H₄³⁺ as a rhombus: a lower bound from the local energy of a combination of Slater functions

An electron moves around these fixed nuclei, with positions (x, y, z) in bohr:
  1: charge 1 at (0.87, 0, 0)
  2: charge 1 at (−0.87, 0, 0)
  3: charge 1 at (0, 0.5, 0)
  4: charge 1 at (0, −0.5, 0)
E is the ground-state energy. In atomic units, without the constant repulsion between the nuclei, H = −∇²/2 + V, where V is the sum over the nuclei of −(charge)/(distance from the nucleus). Write Δ for ∇².
A variational calculation with many Gaussians gives E ≈ −3.4669 (computed). The task is to prove a lower bound without a basis set.

Terms that are alike share a coefficient, and are written as sums:
  Σ is over all the nuclei
  Σ_A is over nuclei 1 and 2
  Σ_B is over nuclei 3 and 4
  Σ_K is over the pairs (1, 3), (1, 4), (2, 3) and (2, 4), 1.0 apart
  Σ_L is over the pair (3, 4), 1.0 apart
Inside a sum, a is the electron's distance from the first nucleus and b from the second. So |∇a| = 1 and Δa = 2/a, and c = ∇a·∇b is the cosine of the angle between the directions to the two nuclei. Also r² = x² + y² + z².

For a positive function P, which may have cusps but no kink across a surface, the local energy of φ = P is
  W = Hφ/φ = V − ΔP/(2P).
For any state ψ, integration by parts gives ⟨ψ|H − W|ψ⟩ = ∫|∇ψ − ψ∇φ/φ|²/2 ≥ 0, so E ≥ inf W (Barta's inequality). If P is a linear combination of fixed functions, W ≥ a given bound is one linear constraint on the coefficients for each point, so the best bound comes from linear programs, and needs no integrals. Only a few constraints are active. Adding a multiple of f to P changes W at the rate ((V − W)f − Δf/2)/P. The sum of these rates, weighted by the active constraints' Lagrange multipliers, is the rate at which the best bound starts to change, so it gives the coefficient's sign. The exception is an f that outgrows P far away, as a negative coefficient would then make P negative. Limits are for ε → 0⁺. Where W diverges, the constraint is that its leading coefficient is not negative, and the rates are those of that coefficient. The rates use the printed coefficients. Multipliers and optimized values are only computed. The multipliers add up to 1, apart from those where W diverges, and negligible ones are left out. “Proved” means that P > 0 and W ≥ the bound were verified for all configurations by interval arithmetic on boxes, with 1/r as a coordinate far away, and with each pole bounded through its coefficient. Proved bounds are rounded down, and the gaps and their percentages come from the bounds and E as printed.

Far away, W tends to −k²/2 if P falls off as exp(−kr), so the bound can only approach E if k ≤ √(−2E) ≈ 2.63. Start with equal orbitals on all the nuclei, P = Σ(exp(−2.4a)). At a nucleus, W has a pole with coefficient 2.4/P minus the charge. For one nucleus of each kind:
  nucleus 1: P ≈ 1.195, coefficient 1.008
  nucleus 3: P ≈ 1.271, coefficient 0.888
No pole is negative, and E ≥ −4.99 is proved, which leaves a gap of 1.5 to the computed E. W is lowest at (0.2, 0, 0), 0.54 from nuclei 3 and 4, which is constraint (1).

Each new term comes from a scan of simple ones, with exponents and constants sized from the variational calculation. Every candidate in turn is added, with all the coefficients roughly optimized, and is set aside if that fails or makes them very large. One of the rest is picked by how close its bound comes to the computed E, with a penalty for a long formula. The other candidates shown are sampled afterwards, favouring those that gain, but leaving out any that beat it or nearly tie. Pairs of the candidates shown are tried too, though some may be skipped. A pair is kept only if it looks clearly better than those tried that include the term picked and have no tiny coefficient. The search also tries dropping a term that it added earlier. These tries are reported only when they are adopted.

Round 1. About 70 candidates are tried for a term βf, including these:
  f = y² exp(−4√(0.5 + r²)), Δf = (2 + 16r²y²/(0.5 + r²) + 4r²y²/((0.5 + r²)√(0.5 + r²)) − 28y²/√(0.5 + r²)) exp(−4√(0.5 + r²)).
  f = Σ_L(b² exp(−2.4a) + a² exp(−2.4b)), Δf = Σ_L((6 − 4.8b²/a + 5.76b² − 9.6bc) exp(−2.4a) + (6 − 4.8a²/b + 5.76a² − 9.6ac) exp(−2.4b)). It outgrows P far away, so β ≥ 0.
  f = Σ_L(exp(−2.4a − 1.2b) + exp(−1.2a − 2.4b)), Δf = Σ_L((−4.8/a − 2.4/b + 1.44(5 + 4c)) exp(−2.4a − 1.2b) + (−2.4/a − 4.8/b + 1.44(5 + 4c)) exp(−1.2a − 2.4b)).
  f = Σ_L(b exp(−2.4a) + a exp(−2.4b)), Δf = Σ_L((2/b − 4.8b/a + 5.76b − 4.8c) exp(−2.4a) + (2/a − 4.8a/b + 5.76a − 4.8c) exp(−2.4b)). It outgrows P far away, so β ≥ 0.
  f = Σ_L(ab exp(−3a − 3b)), Δf = Σ_L((2a/b + 2b/a − 6a(2 + c) − 6b(2 + c) + 2c + 18ab(1 + c)) exp(−3a − 3b)).
  f = Σ_K(b² exp(−2.4a)), Δf = Σ_K((6 − 4.8b²/a + 5.76b² − 9.6bc) exp(−2.4a)). It outgrows P far away, so β ≥ 0.
  f = exp(−2.4√(0.5 + r²)), Δf = (5.76r²/(0.5 + r²) + 2.4r²/((0.5 + r²)√(0.5 + r²)) − 7.2/√(0.5 + r²)) exp(−2.4√(0.5 + r²)).
With all the coefficients optimized again:
  f | rate at (1) | best β | bound
  y² exp(−4√(0.5 + r²)) | −0.064 | −11 | −4.41
  Σ_L(b² exp(−2.4a) + a² exp(−2.4b)) | −3.2 | no gain (meaning under about 1% of what is left to gain)
  Σ_L(exp(−2.4a − 1.2b) + exp(−1.2a − 2.4b)) | 1.4 | 1.3 | −4.47
  Σ_L(b exp(−2.4a) + a exp(−2.4b)) | −2.2 | no gain
  Σ_L(ab exp(−3a − 3b)) | 0.086 | 11 | −4.30
  Σ_K(b² exp(−2.4a)) | −2.5 | no gain
  exp(−2.4√(0.5 + r²)) | 0.71 | 5.7 | −3.97
Keep exp(−2.4√(0.5 + r²)), so that P = Σ(exp(−2.4a)) + β exp(−2.4√(0.5 + r²)).
With β = 6, E ≥ −3.97 is proved, which leaves a gap of 0.50.
At the optimum, the active constraint is:
  (1) (0.56, 0.2, 0), 0.37 from nucleus 1: multiplier 1

Round 2. About 70 candidates are tried for a term γf, including these:
  f = Σ_K((a − b) exp(−2.4a)), Δf = Σ_K((2/a − 2/b − 9.6 + 4.8b/a + 5.76a − 5.76b + 4.8c) exp(−2.4a)).
  f = Σ_K((a − b)² exp(−1.2a − 1.2b)), Δf = Σ_K((4(a − b)/a − 2.4(a − b)²/a − 4(a − b)/b − 2.4(a − b)²/b + 4(1 − c) + 2.88(1 + c)(a − b)²) exp(−1.2a − 1.2b)).
  f = Σ_L((a² − b²) exp(−4a) + (b² − a²) exp(−4b)), Δf = Σ_L((−24a + 8b²/a + 16a² − 16b² + 16bc) exp(−4a) + (8a²/b − 24b − 16a² + 16ac + 16b²) exp(−4b)).
  f = Σ_L((a + b) exp(−1.2a − 1.2b)), Δf = Σ_L((2/a − 2.4(a + b)/a + 2/b − 2.4(a + b)/b − 4.8(1 + c) + 2.88(1 + c)(a + b)) exp(−1.2a − 1.2b)). It outgrows P far away, so γ ≥ 0.
  f = Σ_L(exp(−2.4a − 1.2b) + exp(−1.2a − 2.4b)).
With all the coefficients optimized again:
  f | rate at (1) | best γ | bound
  Σ_K((a − b) exp(−2.4a)) | 0.97 | 0.21 | −3.72
  Σ_K((a − b)² exp(−1.2a − 1.2b)) | −0.74 | −0.35 | −3.65
  Σ_L((a² − b²) exp(−4a) + (b² − a²) exp(−4b)) | 0.37 | 0.17 | −3.91
  Σ_L((a + b) exp(−1.2a − 1.2b)) | −0.086 | no gain
  Σ_L(exp(−2.4a − 1.2b) + exp(−1.2a − 2.4b)) | −0.12 | −0.27 | −3.94
Keep Σ_K((a − b)² exp(−1.2a − 1.2b)), so that P = Σ(exp(−2.4a)) + β exp(−2.4√(0.5 + r²)) + γ Σ_K((a − b)² exp(−1.2a − 1.2b)).
With γ = −0.35 and β = 2.7, E ≥ −3.652 is proved, which leaves a gap of 0.19.
At the optimum, the active constraints are:
  (1) (0.59, 0, 0.45), 0.53 from nucleus 1: multiplier 0.59
  (2) (0, 0.29, 0), 0.21 from nucleus 3: multiplier 0.41

Round 3. So far k = 2.4. Try other values in P = Σ(exp(−ka)) + β exp(−k√(0.5 + r²)) + γ Σ_K((a − b)² exp(−0.5ka − 0.5kb)), optimizing the coefficients for each:
  k = 1.8: −4.438
  k = 2.1: −4.020
  k = 2.2: −3.888
  k = 2.4: −3.650
  k = 2.6: −3.799
So k stays at 2.4.

Round 4. About 70 candidates are tried for a term δf, including these:
  f = Σ_L(ab exp(−2a − 2b)), Δf = Σ_L((2a/b + 2b/a − 8a − 8b + 2c + 8ab − 4ac − 4bc + 8abc) exp(−2a − 2b)).
  f = Σ_L((a + b) exp(−1.2a − 1.2b)). It outgrows P far away, so δ ≥ 0.
  f = y² exp(−4√(2 + r²)), Δf = (2 + 16r²y²/(2 + r²) + 4r²y²/((2 + r²)√(2 + r²)) − 28y²/√(2 + r²)) exp(−4√(2 + r²)).
  f = Σ_K((a − b) exp(−2.4a)).
  f = Σ_B(a exp(−6a)), Δf = Σ_B((2/a − 24 + 36a) exp(−6a)).
  f = Σ_B(a³ exp(−2.4a)), Δf = Σ_B((12a − 19.2a² + 5.76a³) exp(−2.4a)). It outgrows P far away, so δ ≥ 0.
  f = Σ_B(exp(−2.4a)/(2 + a)), Δf = Σ_B((−4.8/(a(2 + a)) + 5.76/(2 + a) − 2/(a(2 + a)²) + 4.8/(2 + a)² + 2/(2 + a)³) exp(−2.4a)).
With all the coefficients optimized again:
  f | rates at (1), (2) | weighted sum | best δ | bound
  Σ_L(ab exp(−2a − 2b)) | 0.031, −0.18 | −0.056 | −0.57 | −3.628
  Σ_L((a + b) exp(−1.2a − 1.2b)) | 0.048, −0.77 | −0.29 | no gain
  y² exp(−4√(2 + r²)) | −0.0023, −0.0014 | −0.0019 | −7.6 | −3.640
  Σ_K((a − b) exp(−2.4a)) | 0.91, 0.78 | 0.86 | 0.092 | −3.587
  Σ_B(a exp(−6a)) | −0.079, 0.49 | 0.15 | 0.24 | −3.623
  Σ_B(a³ exp(−2.4a)) | −0.18, −0.69 | −0.39 | no gain
  Σ_B(exp(−2.4a)/(2 + a)) | −0.21, 0.81 | 0.21 | 0.22 | −3.622
Keep Σ_K((a − b) exp(−2.4a)), so that P = Σ(exp(−2.4a)) + β exp(−2.4√(0.5 + r²)) + γ Σ_K((a − b)² exp(−1.2a − 1.2b)) + δ Σ_K((a − b) exp(−2.4a)).
With δ = 0.09, γ = −0.38 and β = 2.3, E ≥ −3.59 is proved, which leaves a gap of 0.12.
At the optimum, the active constraints are:
  (1) (0.84, 0, 0.55), 0.55 from nucleus 1: multiplier 0.71
  (2) (0, 0.6, 0.6), 0.61 from nucleus 3: multiplier 0.28
  (3) (0, 0.27, 0), 0.23 from nucleus 3: multiplier 0.01

Round 5. About 70 candidates are tried for a term ηf, including these:
  f = Σ_K((b − a) exp(−2.4b)), Δf = Σ_K((−2/a + 2/b − 9.6 + 4.8a/b − 5.76a + 5.76b + 4.8c) exp(−2.4b)).
  f = Σ_K(exp(−2.4b)/(1 + a)), Δf = Σ_K((−4.8/(b(1 + a)) + 5.76/(1 + a) − 2/(a(1 + a)²) + 4.8c/(1 + a)² + 2/(1 + a)³) exp(−2.4b)).
  f = Σ_K(exp(−1.2a − 1.2b)/(a + b)), Δf = Σ_K((−2.4/(a(a + b)) − 2.4/(b(a + b)) + 2.88(1 + c)/(a + b) − 2/(a(a + b)²) − 2/(b(a + b)²) + 4.8(1 + c)/(a + b)² + 4(1 + c)/(a + b)³) exp(−1.2a − 1.2b)).
  f = Σ_K(exp(−3a − 3b)), Δf = Σ_K((−6/a − 6/b + 18 + 18c) exp(−3a − 3b)).
With all the coefficients optimized again:
  f | rates at (1), (2), (3) | weighted sum | best η | bound
  Σ_K((b − a) exp(−2.4b)) | 0.69, 0.031, −1.7 | 0.48 | 0.079 | −3.558
  Σ_K(exp(−2.4b)/(1 + a)) | −0.44, −0.13, 1.4 | −0.33 | −0.085 | −3.566
  Σ_K(exp(−1.2a − 1.2b)/(a + b)) | −0.44, −0.54, 0.66 | −0.46 | −0.053 | −3.565
  Σ_K(exp(−3a − 3b)) | −0.16, −0.14, 0.21 | −0.15 | −0.17 | −3.563
Keep Σ_K((b − a) exp(−2.4b)), so that P = Σ(exp(−2.4a)) + β exp(−2.4√(0.5 + r²)) + γ Σ_K((a − b)² exp(−1.2a − 1.2b)) + δ Σ_K((a − b) exp(−2.4a)) + η Σ_K((b − a) exp(−2.4b)).
With η = 0.08, δ = 0.16, γ = −0.17 and β = 2.6, E ≥ −3.561 is proved, which leaves a gap of 0.094.
At the optimum, the active constraints are:
  (1) (0.49, 0.56, 0.59), 0.77 from nucleus 3: multiplier 0.64
  (2) (0.7, 0, 0.7), 0.72 from nucleus 1: multiplier 0.17
  (3) (0, 0.31, 0), 0.19 from nucleus 3: multiplier 0.13
  (4) (1.2, 0, 0), 0.33 from nucleus 1: multiplier 0.06

Round 6. About 70 candidates are tried for a term ζf, including these:
  f = Σ_B(exp(−2.4a)), Δf = Σ_B((5.76 − 4.8/a) exp(−2.4a)).
  f = Σ_L(exp(−2.4a − 1.2b) + exp(−1.2a − 2.4b)).
  f = Σ_B(a exp(−4a)), Δf = Σ_B((2/a − 16 + 16a) exp(−4a)).
  f = Σ_B(a exp(−6a)).
  f = exp(−4√(0.5 + r²)), Δf = (16r²/(0.5 + r²) + 4r²/((0.5 + r²)√(0.5 + r²)) − 12/√(0.5 + r²)) exp(−4√(0.5 + r²)).
  f = Σ_K((a + b)² exp(−1.2a − 1.2b)), Δf = Σ_K((4(a + b)/a − 2.4(a + b)²/a + 4(a + b)/b − 2.4(a + b)²/b + 4(1 + c) − 9.6(1 + c)(a + b) + 2.88(1 + c)(a + b)²) exp(−1.2a − 1.2b)). It outgrows P far away, so ζ ≥ 0.
  f = Σ_K(exp(−2.4a − 1.2b)), Δf = Σ_K((−4.8/a − 2.4/b + 1.44(5 + 4c)) exp(−2.4a − 1.2b)).
With all the coefficients optimized again:
  f | rates at (1), (2), (3), (4) | weighted sum | best ζ | bound
  Σ_B(exp(−2.4a)) | −0.12, −0.29, 1.7, −0.49 | 0.066 | 0.051 | −3.556
  Σ_L(exp(−2.4a − 1.2b) + exp(−1.2a − 2.4b)) | −0.20, −0.19, 1.8, −0.18 | 0.063 | no gain
  Σ_B(a exp(−4a)) | −0.0057, −0.11, −0.028, −0.12 | −0.033 | no gain
  Σ_B(a exp(−6a)) | −0.081, −0.053, 0.53, −0.025 | 0.0066 | no gain
  exp(−4√(0.5 + r²)) | −0.026, −0.029, 0.033, −0.035 | −0.019 | −0.74 | −3.551
  Σ_K((a + b)² exp(−1.2a − 1.2b)) | 2.0, 2.1, −6.4, −1.2 | 0.73 | 0.0030 | −3.557
  Σ_K(exp(−2.4a − 1.2b)) | −0.25, −0.23, −0.20, 0.15 | −0.22 | −0.16 | −3.537
Some of their pairs, including the one that looked best, as ζf + κg:
  f | g | best ζ, κ | bound
  Σ_B(exp(−2.4a)) | Σ_K(exp(−2.4a − 1.2b)) | 0.14, −0.18 | −3.532
  Σ_L(exp(−2.4a − 1.2b) + exp(−1.2a − 2.4b)) | exp(−4√(0.5 + r²)) | 0.26, −3.5 | −3.522
  Σ_L(exp(−2.4a − 1.2b) + exp(−1.2a − 2.4b)) | Σ_K(exp(−2.4a − 1.2b)) | 0.033, −0.18 | −3.532
  Σ_B(a exp(−6a)) | Σ_K(exp(−2.4a − 1.2b)) | 0.064, −0.17 | −3.534
Keep Σ_L(exp(−2.4a − 1.2b) + exp(−1.2a − 2.4b)) and exp(−4√(0.5 + r²)), so that P = Σ(exp(−2.4a)) + β exp(−2.4√(0.5 + r²)) + γ Σ_K((a − b)² exp(−1.2a − 1.2b)) + δ Σ_K((a − b) exp(−2.4a)) + η Σ_K((b − a) exp(−2.4b)) + ζ Σ_L(exp(−2.4a − 1.2b) + exp(−1.2a − 2.4b)) + κ exp(−4√(0.5 + r²)).
With κ = −3, ζ = 0.2, η = 0.1, δ = 0.16, γ = −0.138 and β = 3.6, E ≥ −3.524 is proved, which leaves a gap of 0.057.
At the optimum, the active constraints are:
  (1) (0.27, 0.47, 0.29), 0.40 from nucleus 3: multiplier 0.85
  (2) (1.2, 0, 0), 0.33 from nucleus 1: multiplier 0.08
  (3) (0.55, 0, 0.3), 0.44 from nucleus 1: multiplier 0.07

Round 7. About 70 candidates are tried for a term νf, including these:
  f = Σ_L((a + b)² exp(−1.2a − 1.2b)), Δf = Σ_L((4(a + b)/a − 2.4(a + b)²/a + 4(a + b)/b − 2.4(a + b)²/b + 4(1 + c) − 9.6(1 + c)(a + b) + 2.88(1 + c)(a + b)²) exp(−1.2a − 1.2b)). It outgrows P far away, so ν ≥ 0.
  f = Σ_K(ab exp(−3a − 3b)), Δf = Σ_K((2a/b + 2b/a − 6a(2 + c) − 6b(2 + c) + 2c + 18ab(1 + c)) exp(−3a − 3b)).
  f = Σ_A(a² exp(−4a)), Δf = Σ_A((6 − 24a + 16a²) exp(−4a)).
  f = Σ_L(ab exp(−2a − 2b)).
  f = Σ_L((a − b)² exp(−1.2a − 1.2b)), Δf = Σ_L((4(a − b)/a − 2.4(a − b)²/a − 4(a − b)/b − 2.4(a − b)²/b + 4(1 − c) + 2.88(1 + c)(a − b)²) exp(−1.2a − 1.2b)).
  f = Σ_K(exp(−0.48a − 1.92b)), Δf = Σ_K((−0.96/a − 3.84/b + 0.2304(17 + 8c)) exp(−0.48a − 1.92b)).
  f = Σ_K(exp(−3a − 3b)).
With all the coefficients optimized again:
  f | rates at (1), (2), (3) | weighted sum | best ν | bound
  Σ_L((a + b)² exp(−1.2a − 1.2b)) | −0.55, −0.41, −0.45 | −0.53 | no gain
  Σ_K(ab exp(−3a − 3b)) | 0.026, 0.030, 0.056 | 0.028 | 1.0 | −3.507
  Σ_A(a² exp(−4a)) | −0.019, −0.052, 0.043 | −0.017 | no gain
  Σ_L(ab exp(−2a − 2b)) | 0.021, −0.031, 0.022 | 0.017 | 1.8 | −3.504
  Σ_L((a − b)² exp(−1.2a − 1.2b)) | 0.15, −0.053, −0.24 | 0.11 | 0.16 | −3.510
  Σ_K(exp(−0.48a − 1.92b)) | 0.39, −0.73, −0.50 | 0.24 | 0.081 | −3.510
  Σ_K(exp(−3a − 3b)) | −0.023, −0.23, 0.065 | −0.033 | −0.14 | −3.518
Keep Σ_L(ab exp(−2a − 2b)), so that P = Σ(exp(−2.4a)) + β exp(−2.4√(0.5 + r²)) + γ Σ_K((a − b)² exp(−1.2a − 1.2b)) + δ Σ_K((a − b) exp(−2.4a)) + η Σ_K((b − a) exp(−2.4b)) + ζ Σ_L(exp(−2.4a − 1.2b) + exp(−1.2a − 2.4b)) + κ exp(−4√(0.5 + r²)) + ν Σ_L(ab exp(−2a − 2b)).
With ν = 1.8, κ = −3, ζ = 0.45, η = 0.14, δ = 0.17, γ = −0.101 and β = 2.72, E ≥ −3.505 is proved, which leaves a gap of 0.038.

In all, P = Σ(exp(−2.4a)) + 2.72 exp(−2.4√(0.5 + r²)) − 0.101 Σ_K((a − b)² exp(−1.2a − 1.2b)) + 0.17 Σ_K((a − b) exp(−2.4a)) + 0.14 Σ_K((b − a) exp(−2.4b)) + 0.45 Σ_L(exp(−2.4a − 1.2b) + exp(−1.2a − 2.4b)) − 3 exp(−4√(0.5 + r²)) + 1.8 Σ_L(ab exp(−2a − 2b))
gives E ≥ −3.505. The gap is 1.1% of the binding energy, −E.